Bounds on the charge dispersion of a superconducting island with Josephson energy cos φ − 3 cos 4φ

A superconducting island has H = 4(n − g)² + V in units of its charging energy e²/2C, with V = cos φ − 3 cos 4φ. The phase φ has period 2π, and n = −i d/dφ counts Cooper pairs, with no cut-off. The offset charge is g. Bound the charge dispersion, Δ, which is the ground energy at g = ½ minus that at g = 0.

Bounds, including derived ones, are rounded outwards (lower ones down, upper ones up). The relative width of Δ's interval comes from the printed numbers.

Gauging g away makes ψ periodic at g = 0 and antiperiodic at g = ½. Let E₀ be the lowest periodic level, and E₊ and E₋ the lowest even and odd antiperiodic ones, so that Δ = min(E₊, E₋) − E₀. In z = cos φ, V = −24z⁴ + 24z² + z − 3. Each of these states has the sign of a known function G, so μₜ = ∫zᵗ Gψ dφ are moments of a positive measure (Handy and Bessis). Write (H − E)Gh = GR, with primes for d/dz. Then ∫GRψ = 0 for h = zᵗ is their recursion, and their Hankel minors are nonnegative.
For E₀, with G = 1 and μ₀ = 1:
  R = (4z² − 4)h″ + 4zh′ + (−24z⁴ + 24z² + z − 3 − E)h
  −24μₜ₊₄ + 24μₜ₊₂ + μₜ₊₁ + [(4t² − 3) − E]μₜ − 4t(t − 1)μₜ₋₂ = 0
  μ₄ = (−3 − E + μ₁ + 24μ₂)/24
  μ₅ = (μ₁ − Eμ₁ + μ₂ + 24μ₃)/24
  μ₆ = (−11 − E + μ₁ + 37μ₂ − Eμ₂ + μ₃)/24
  μ₂μ₄ − μ₃² = (−3μ₂ − Eμ₂ + μ₁μ₂ + 24μ₂² − 24μ₃²)/24 ≥ 0
For E₊, with G = cos(φ/2) and μ₀ = 1:
  R = (4z² − 4)h″ + (8z − 4)h′ + (−24z⁴ + 24z² + z − 2 − E)h
  −24μₜ₊₄ + 24μₜ₊₂ + μₜ₊₁ + [2(2t² + 2t − 1) − E]μₜ − 4tμₜ₋₁ − 4t(t − 1)μₜ₋₂ = 0
  μ₄ = (−2 − E + μ₁ + 24μ₂)/24
  μ₅ = (−4 + 6μ₁ − Eμ₁ + μ₂ + 24μ₃)/24
  μ₆ = (−10 − E − 7μ₁ + 46μ₂ − Eμ₂ + μ₃)/24
  μ₂μ₄ − μ₃² = (−2μ₂ − Eμ₂ + μ₁μ₂ + 24μ₂² − 24μ₃²)/24 ≥ 0
For E₋, with G = sin(φ/2) and μ₀ = 1:
  R = (4z² − 4)h″ + (8z + 4)h′ + (−24z⁴ + 24z² + z − 2 − E)h
  −24μₜ₊₄ + 24μₜ₊₂ + μₜ₊₁ + [2(2t² + 2t − 1) − E]μₜ + 4tμₜ₋₁ − 4t(t − 1)μₜ₋₂ = 0
  μ₄ = (−2 − E + μ₁ + 24μ₂)/24
  μ₅ = (4 + 6μ₁ − Eμ₁ + μ₂ + 24μ₃)/24
  μ₆ = (−10 − E + 9μ₁ + 46μ₂ − Eμ₂ + μ₃)/24
  μ₂μ₄ − μ₃² = (−2μ₂ − Eμ₂ + μ₁μ₂ + 24μ₂² − 24μ₃²)/24 ≥ 0

An h with R > 0 contradicts this, and so excludes E. For G = 1 and E = −0.3,
  h = z⁶ − 1000z⁵ + 6000z⁴ + 560z³ − 5700z² − 3700z + 16650
  h′ = 6z⁵ − 5000z⁴ + 24000z³ + 1680z² − 11400z − 3700
  h″ = 30z⁴ − 20000z³ + 72000z² + 3360z − 11400
  R = −24z¹⁰ + 24000z⁹ − 143976z⁸ − 37439z⁷ + 279941.3z⁶ + 10940z⁵ − 168160z⁴ + 4148z³ + 32090z² − 1600z + 645
R is positive for −1 < z < 1. As h > 0 too, the local energy E + R/h exceeds E, and E₀ > −0.3 (Barta).
For G = 1 and E = −0.1,
  h = −z⁶ + 1000z⁵ − 6000z⁴ − 550z³ + 5740z² + 3700z − 16600
  h′ = −6z⁵ + 5000z⁴ − 24000z³ − 1650z² + 11480z + 3700
  h″ = −30z⁴ + 20000z³ − 72000z² − 3300z + 11480
  R = 24z¹⁰ − 24000z⁹ + 143976z⁸ + 37199z⁷ − 280901.1z⁶ − 10900z⁵ + 169130z⁴ − 3665z³ − 31506z² + 670z + 2220
R is positive for −1 < z < 1, with minimum 290 at z ≈ 0.920. Here h < 0, so the local energy E + R/h is below E, and E₀ < −0.1.
For G = sin(φ/2) and E = 0.23,
  h = z⁴ − 0.2z³ − z² − 0.13z + 3.04
  h′ = 4z³ − 0.6z² − 2z − 0.13
  h″ = 12z² − 1.2z − 2
  R = −24z⁸ + 4.8z⁷ + 48z⁶ − 0.68z⁵ − 19.39z⁴ + 2.726z³ + 0.66z² − 0.9101z + 0.7008
R is positive for −1 < z < 1. Also h > 0, so E₋ > 0.23.
For G = sin(φ/2) and E = 0.5,
  h = −z⁶ + 200z⁵ − 2000z⁴ + 500z³ + 2230z² + 500z − 7000
  h′ = −6z⁵ + 1000z⁴ − 8000z³ + 1500z² + 4460z + 500
  h″ = −30z⁴ + 4000z³ − 24000z² + 3000z + 4460
  R = 24z¹⁰ − 4800z⁹ + 47976z⁸ − 7201z⁷ − 101485.5z⁶ + 21476z⁵ + 71140z⁴ − 11020z³ − 17555z² + 1590z + 1660
R is positive for −1 < z < 1, with minimum 67 at z ≈ −0.900. Here h < 0, so the local energy E + R/h is below E, and E₋ < 0.5.
Together these prove 0.33 < E₋ − E₀ < 0.8. The table has the best bounds found as more moments are used, each with an exactly checked h. Diagonalization guides the search for E.

moments up to | E₀ | E₊ | E₋ | Δ | seconds
z⁴ | [−4.1, 3.8] | [−3.1, 4.8] | [−3.1, 4.8] | ≤ 8.9 | 0.1
z⁶ | [−3.2, 2.9] | [−1.6, 4.5] | [−2.6, 3.5] | ≤ 6.7 | 0.1
z⁸ | [−0.52, 0.20] | [1.19, 1.53] | [0.28, 0.55] | [0.08, 1.07] | 0.1
z¹⁰ | [−0.27, −0.12] | [1.31, 1.47] | [0.32, 0.48] | [0.44, 0.75] | 0.1
z¹² | [−0.199, −0.186] | [1.3899, 1.3934] | [0.3940, 0.3970] | [0.580, 0.596] | 0.2
z¹⁶ | [−0.192737, −0.192682] | [1.391804, 1.391819] | [0.395342, 0.395355] | [0.588024, 0.588092] | 0.3

The last interval for Δ has a width of 1.2×10⁻⁴ times its midpoint. At g = ½ the ground state is odd about φ = 0 in this gauge, and the first excitation energy lies in [0.996449, 0.996477].

The same method gives Δ as the capacitance is scaled, with V and the unit of energy kept.

factor | Δ
0.5 | [1.54430, 1.54505]
1 | [0.588024, 0.588092]
2 | [0.165345, 0.165436]
3 | [0.0601990, 0.0602077]